Random pinning in a harmonic body-centred cubic lattice: the zero-point energy

Atoms of mass 1 on the infinite body-centred cubic lattice have one displacement x each. A site has 8 neighbours. A bond costs ½K(x_i − x_j)², with K = 1, and each site has a tether x². Independently, with probability 1/4, each tether has its stiffness multiplied by 9.
Bound the quantum ground-state energy per atom, e, with ħ = 1.

Bounds and ranges, including those in percent, are rounded outwards (lower ends down, upper ends up). Gaps and other percentages come from the printed bounds.

Let ξ = 1 or 9 be the factor on a tether's stiffness, so that ξ_k = ⟨ξᵏ⟩ = 3, 21, 183, 1641. With D the force-constant matrix in mass-weighted coordinates, e = ½ tr √D per atom. This is 1.563624 to 1.563625 if every ξ = 1, and 2.545689 to 2.545690 if every ξ = 9. It is jointly concave in the ξ's and, as a trace norm, jointly convex in their square roots. By Jensen's inequality, the uniform crystal with ξ = 3 gives e ≤ 1.861, and that with ξ = 9/4 = ⟨√ξ⟩² gives e ≥ 1.755. Raising one ξ lowers D^(−1/2), and with it the slope of e in any other, so e is also concave in the probability. Two pure domains thus give e ≥ 3/4 × 1.563624 + 1/4 × 2.545689 ≥ 1.809.

At most μ₀ = 1 mode per atom can have ω > 0. The moments μ_k = tr Dᵏ per atom are sums over closed walks on the atoms. Staying has the weight (8 + 2ξ)/m, and stepping along a bond −K/m. Using one tether j times brings a factor ξ_j:
μ₁ = 8 + 2ξ₁ = 14
μ₂ = 72 + 32ξ₁ + 4ξ₂ = 252
μ₃ = 704 + 432ξ₁ + 96ξ₂ + 8ξ₃ = 5480
μ₄ = 7384 + 5632ξ₁ + 1664ξ₂ + 64ξ₁² + 256ξ₃ + 16ξ₄ = 132904

Now 2e sums ω over the modes, and μ_k sums ω²ᵏ. By Hölder's inequality, e ≤ ½√(μ₀μ₁) ≤ 1.8709 and e ≥ ½√(μ₁³/μ₂) ≥ 1.6499. Polynomials that are nonnegative for ω ≥ 0 and have no odd power beyond ω, summed over the modes, do better:
(ω − 3)²(ω − 5)²(ω² + 16ω + 79) = ω⁶ − 83ω⁴ + 3811ω² − 15360ω + 17775 ≥ 0, so 30720e ≤ 17775μ₀ + 3811μ₁ − 83μ₂ + μ₃, or e ≤ 1.8130.
ω(ω − 3)²(ω − 5)²(79ω³ + 1264ω² + 7201ω + 15360) = 79ω⁸ − 5597ω⁶ + 145549ω⁴ − 2066175ω² + 3456000ω ≥ 0, so 6912000e ≥ 2066175μ₁ − 145549μ₂ + 5597μ₃ − 79μ₄, or e ≥ 1.7969.

Such polynomials with n double roots need the moments up to μ_2n, and the best roots are Gauss nodes. The moments are exact, from an expansion in the fluctuations of ξ with the listed number of terms.
n | μ_2n/μ_(2n−1) | terms | e ≥ | e ≤ | gap/upper bound | seconds from n − 1 to n
2 | 24.3 | 52 | 1.7998 | 1.8129 | 0.72% | 0.004
3 | 26.3 | 232 | 1.80777 | 1.81071 | 0.16% | 0.007
4 | 26.8 | 1004 | 1.80988 | 1.81045 | 0.031% | 0.02
5 | 27.1 | 4260 | 1.810290 | 1.810401 | 0.0061% | 0.05
6 | 27.2 | 17786 | 1.810364 | 1.810395 | 0.0017% | 0.2
7 | 27.4 | 73460 | 1.810387 | 1.810393 | 0.00033% | 1
In all, 1.810387 ≤ e ≤ 1.810393.

The random mixture lies 0.068% to 0.070% above two pure domains. At other probabilities, with n = 8:
probability | μ₁ | μ₂ | e ≥ | e ≤ | excess over domains
0.1 | 11.6 | 165.6 | 1.662448 | 1.662452 | 0.037% to 0.038%
0.5 | 18 | 396 | 2.056250 | 2.056252 | 0.077% to 0.078%
0.75 | 22 | 540 | 2.301323 | 2.301324 | 0.049% to 0.051%
0.9 | 24.4 | 626.4 | 2.448023 | 2.448024 | 0.022% to 0.023%